Ground-state bootstrap of a loop of three Josephson junctions

Superconducting islands 1 and 2 and the ground, 0, are joined by the junctions 1–0, 1–2 (area 0.75, flux phase π/2) and 2–0. A junction of the default area, 1, has capacitance C and Josephson energy 4, in units of e²/2C. A further capacitance C joins 1–0. H = 4nᵀc⁻¹n + V, where c is the capacitance matrix in units of C, nⱼ = −i ∂/∂φⱼ counts Cooper pairs, with no cut-off, and
  V = −4 cos φ₁ − 4 cos φ₂ + 3 sin(φ₁ − φ₂).
Bound the ground energy E₀ on both sides.

Bounds, including derived ones, are rounded outwards (lower ones down, upper ones up). Gaps and growth factors come from the printed numbers.

Here c = [2.75, −0.75; −0.75, 1.75], so the charging energy is (28n₁² + 24n₁n₂ + 44n₂²)/17. For an angle θ, write i[H, θ] = 2κm with [θ, m] = i, and V′ = i[m, V]. The stationarity of m sin tθ is the recursion 2κt⟨m cos tθ m⟩ = ⟨V′ sin tθ⟩ − ½κt³⟨cos tθ⟩. For instance, at t = 1:
  θ = φ₁: κ = 28/17, m = (7n₁ + 3n₂)/7, V′ = (28 sin φ₁ + 12 sin φ₂ + 12 cos(φ₁ − φ₂))/7
    ⟨m cos θ m⟩ = (119 − 49⟨cos φ₁⟩ + 51⟨sin φ₂⟩ − 119⟨cos 2φ₁⟩ − 51⟨cos(φ₁ + φ₂)⟩ + 51⟨cos(φ₁ − φ₂)⟩ + 51⟨sin(2φ₁ − φ₂)⟩)/196
  θ = φ₁ − φ₂: κ = 48/17, m = (n₁ − 2n₂)/3, V′ = (4 sin φ₁ − 8 sin φ₂ + 9 cos(φ₁ − φ₂))/3
    ⟨m cos θ m⟩ = (136⟨cos φ₁⟩ + 68⟨cos φ₂⟩ − 144⟨cos(φ₁ − φ₂)⟩ − 68⟨cos(2φ₁ − φ₂)⟩ − 136⟨cos(φ₁ − 2φ₂)⟩ + 153⟨sin(2φ₁ − 2φ₂)⟩)/576
  θ = φ₂: κ = 44/17, m = (3n₁ + 11n₂)/11, V′ = (12 sin φ₁ + 44 sin φ₂ − 24 cos(φ₁ − φ₂))/11
    ⟨m cos θ m⟩ = (187 − 102⟨sin φ₁⟩ − 121⟨cos φ₂⟩ − 51⟨cos(φ₁ + φ₂)⟩ + 51⟨cos(φ₁ − φ₂)⟩ − 187⟨cos 2φ₂⟩ + 102⟨sin(φ₁ − 2φ₂)⟩)/484

For a real periodic F, H is the local energy ε = (H exp F)/exp F plus a positive form in the operators ∂ⱼ − ∂ⱼF. Take
  F = 0.8 cos φ₁ + 0.6 cos φ₂ − 0.5 sin(φ₁ − φ₂)
  ∂₁F = −0.8 sin φ₁ − 0.5 cos(φ₁ − φ₂)
  ∂₂F = −0.6 sin φ₂ + 0.5 cos(φ₁ − φ₂)
  ε = (−572 − 1140 cos φ₁ + 240 sin φ₁ − 1040 cos φ₂ − 160 sin φ₂ + 224 cos 2φ₁ + 144 cos(φ₁ + φ₂) − 144 cos(φ₁ − φ₂) + 675 sin(φ₁ − φ₂) + 198 cos 2φ₂ − 160 sin(2φ₁ − φ₂) − 240 sin(φ₁ − 2φ₂) − 150 cos(2φ₁ − 2φ₂))/425
A sum of squares proves ε ≥ −6.13, so E₀ ≥ −6.13. With more harmonics,
  F = 1.09 cos φ₁ − 0.05 sin φ₁ + 0.66 cos φ₂ − 0.07 cos 2φ₁ − 0.49 sin(φ₁ − φ₂)
  ε = (−80721 − 83018 cos φ₁ + 22862 sin φ₁ − 98380 cos φ₂ − 21364 sin φ₂ + 21896 cos 2φ₁ − 3815 sin 2φ₁ + 21582 cos(φ₁ + φ₂) + 1754 sin(φ₁ + φ₂) − 21582 cos(φ₁ − φ₂) + 69690 sin(φ₁ − φ₂) + 23958 cos 2φ₂ − 10682 cos 3φ₁ + 490 sin 3φ₁ − 2772 cos(2φ₁ + φ₂) + 1792 cos(2φ₁ − φ₂) − 21364 sin(2φ₁ − φ₂) − 25872 sin(φ₁ − 2φ₂) + 686 cos 4φ₁ + 2744 sin(3φ₁ − φ₂) − 14406 cos(2φ₁ − 2φ₂))/42500
Now ε ≥ −5.82, so E₀ ≥ −5.82.

At level L, an operator O combines products of up to L of V's exponentials, and of up to L − 1 with one nⱼ. Every state has ⟨O†O⟩ ≥ 0, and the ground state is stationary and has ⟨O†[H, O]⟩ ≥ 0 too. The least and greatest ⟨H⟩ that they allow bound E₀, by exactly checked semidefinite duals. The gap is from the lower bound to the best trial energy, relative to the zero-point energy, E₀ − min V ≈ 4.32.

L | operators | lower, from ⟨O†O⟩ alone | lower | upper | gap | seconds
1 | 9 | −5.68 | −5.59 | none | 0.082 | 0.07
2 | 33 | −5.266 | −5.2432 | −4.19 | 0.0015 | 1

Trial states give E₀ ≤ −4.97 (a product state) and E₀ ≤ −5.2368 (all |nⱼ| ≤ 15). With constraints left out at level 2:

restriction | lower | distance from the best trial energy grows by
no exponential multiplies an nⱼ | −5.317 | ×13
⟨O†[H, O]⟩ ≥ 0 only at level 1, stationarity kept | −5.264 | ×4.3
no product of two exponentials | −5.282 | ×7.1
no new operator uses φ₁ − φ₂ | −5.254 | ×2.7
no new operator uses φ₂ | −5.262 | ×3.9

The constraints bound other means too. The last two columns are uncertified.

mean of | certified at level 2, with ⟨H⟩ ≤ the trial energy | an optimum of ⟨O†O⟩ ≥ 0 at level 1 | product state
cos φ₁ | [0.7176, 0.7232] | 0.72 | 0.74
sin(φ₁ − φ₂) | [−0.5605, −0.5526] | −0.56 | −0.44
cos φ₂ | [0.6587, 0.6678] | 0.67 | 0.68
n₁² | [0.606, 0.624] | 0.50 | 0.57
n₁n₂ | [−0.198, −0.186] | −0.15 | 0 within 10⁻⁴
cos(φ₁ − φ₂) | [0.4328, 0.4399] | 0.44 | 0.41
n₂² | [0.463, 0.486] | 0.37 | 0.43

With a flux phase of 0 on junction 1–2 instead, level 2 and a trial state put E₀ in [−6.3194, −6.3114], lower by at least 1.06. With a flux phase of π on junction 1–2 instead, level 2 and a trial state put E₀ in [−3.0578, −3.0537], higher by at least 2.17. Second-order perturbation theory gives −9.54, which is provably too low. The harmonic approximation min V + ½Σω, with min V ≈ −9.555 and ω ≈ 4.06, 5.23, gives −4.91, which is provably too high.